Local energies of the spin-(3/2, ½) Heisenberg chain with a field along z

Each cell n ∈ ℤ has spins aₙ and bₙ of lengths 3/2 and ½ (ħ = 1), and

H = Σₙ [aₙ·bₙ + bₙ·aₙ₊₁ − 1.5 (aᶻₙ + bᶻₙ)].

Bound the ground-state energy per cell, e, by Barta's inequality with Jastrow functions.

Bounds are rounded outwards (lower ones down, upper ones and ⟨H⟩ up). Gaps come from the printed bounds.

Turning every aₙ by π about z leaves no positive off-diagonal element. The ground state is then nonnegative, so for any ψ > 0, e is an average of the local energy Hψ/ψ per cell over configurations, and at least its minimum. For spins of length s and z component m, put ψ = φ Π √binomial(2s, s + m). A step from m to m ± 1 then contributes s ∓ m in place of a square root. A pattern lists the sites in the order a₁, b₁, a₂, … and repeats. Single and double arrows are m = ±½ and ±3/2.

For φ = 1 the local energy is −1.5 on ⇑↑, −6 on ⇑↓, −2 on ↑↑, −2.5 on ↑↓, −3.75 on ⇑↑⇑↓ and −4.25 on ⇑↓↑↓, and a search of all patterns finds nothing lower than −6.

For φ = Πₙ u^(bᶻₙ) v^((aᶻₙ)²), lowering aᶻₙ and raising bᶻₙ multiplies φ by u v^(−2aᶻₙ + 1); lowering bᶻₙ and raising aᶻₙ₊₁, by u⁻¹ v^(2aᶻₙ₊₁ + 1) (with the values before the move).

pattern | local energy | at u = 3/4, v = 3/2
⇑↑ | −1.5 | −1.5000
⇑↓ | −3 − 3uv⁻² | −4.0000
↑↑ | −1 − u⁻¹v² | −4.0000
↑↓ | −0.5 − 2u | −2.0000
↑↑↓↑ | −0.75 − u⁻¹ − 0.5u⁻¹v² | −3.5833

Each piece of the local energy depends on at most two consecutive spins, so a configuration is a path through overlapping words, and the lowest is a cycle. The table shows a few, including the lowest from a search of them all, the pattern ⇑↓, so e ≥ −4.

For φ = Πₙ u^(bᶻₙ) v^(2 (aᶻₙbᶻₙ + bᶻₙaᶻₙ₊₁)), lowering aᶻₙ and raising bᶻₙ multiplies φ by u v^(−2bᶻₙ₋₁ + 2aᶻₙ + 2aᶻₙ₊₁ − 1); lowering bᶻₙ and raising aᶻₙ₊₁, by u⁻¹ v^(−2aᶻₙ − 2aᶻₙ₊₁ + 2bᶻₙ₊₁ − 1).

pattern | local energy | at u = 2/3, v = 4/5
⇑↑ | −1.5 | −1.5000
⇑↓ | −3 − 3uv⁶ | −3.5243
↑↑ | −1 − u⁻¹v⁻² | −3.3438
↑↓ | −0.5 − 2uv² | −1.3533
⇑↑↓↑⇑↓ | −5/3 − (2/3)u⁻¹v⁻² − uv⁴ | −3.5022
⇑↑↑↓↑↑⇑↓ | −1.5 − 0.25u⁻¹v⁻⁶ − 0.5u − 0.75uv⁴ | −3.4686

With words of four spins, the search finds no cycle below the pattern ⇑↓, so e ≥ −3.5243.

A matrix-product state of bond dimension 32 gives e ≤ −3.4672. Each row below optimizes one factor for every product of z components of its type, but for the conserved total, whose factor affects only ⟨H⟩ and is tuned for that. Distances count places in the order above. The factors printed above were simplified, so a row of the same type can do better. A gap is the distance to −3.4672 as a fraction of |e| ≈ 3.4672.

products | factors | e ≥ | gap | some lowest patterns | ⟨H⟩ in ψ | time without ⟨H⟩
one site, degree ≤ 2 | 2 | −4 | 15% | ⇑↓, ↑↑ | −2.395 | 0.01 s
pairs, distance ≤ 1 | 4 | −3.505 | 1.1% | ⇑↓, ↑↑, ⇑↑↓↑⇑↓ | −3.089 | 0.01 s
pairs, distance ≤ 2 | 6 | −3.501 | 0.97% | ⇑↓, ↑↑, ⇑↑↑↓ | −3.105 | 0.03 s
pairs, distance ≤ 3 | 8 | −3.494 | 0.77% | ⇑↓, ↑↑, ⇑↑↑↓⇑↓ | −3.133 | 0.08 s
pairs, distance ≤ 4 | 10 | −3.494 | 0.77% | ⇑↓, ↑↑, ⇑↑↑↓⇑↓ | not computed | 0.8 s
degree ≤ 4, distance ≤ 1 | 9 | −3.505 | 1.1% | ⇑↓, ↑↑, ⇑↑↓↑⇑↓ | −3.030 | 0.03 s
degree ≤ 4, distance ≤ 2 | 21 | −3.50001 | 0.95% | ⇑↓, ↑↑, ⇑↑↑↓ | −3.203 | 0.5 s

So local energies and that state give −3.494 ≤ e ≤ −3.4672. The lower bound comes from the optimized factors of the row “pairs, distance ≤ 4”, by a separate certificate that is not printed. For comparison, locally translation-invariant density matrices on six spins give e ≥ −3.4716 (0.5 s), a gap of 0.0044, which is 6.1 times narrower than the 0.0268 of local energies. Altogether, with those density matrices, −3.4716 ≤ e ≤ −3.4672.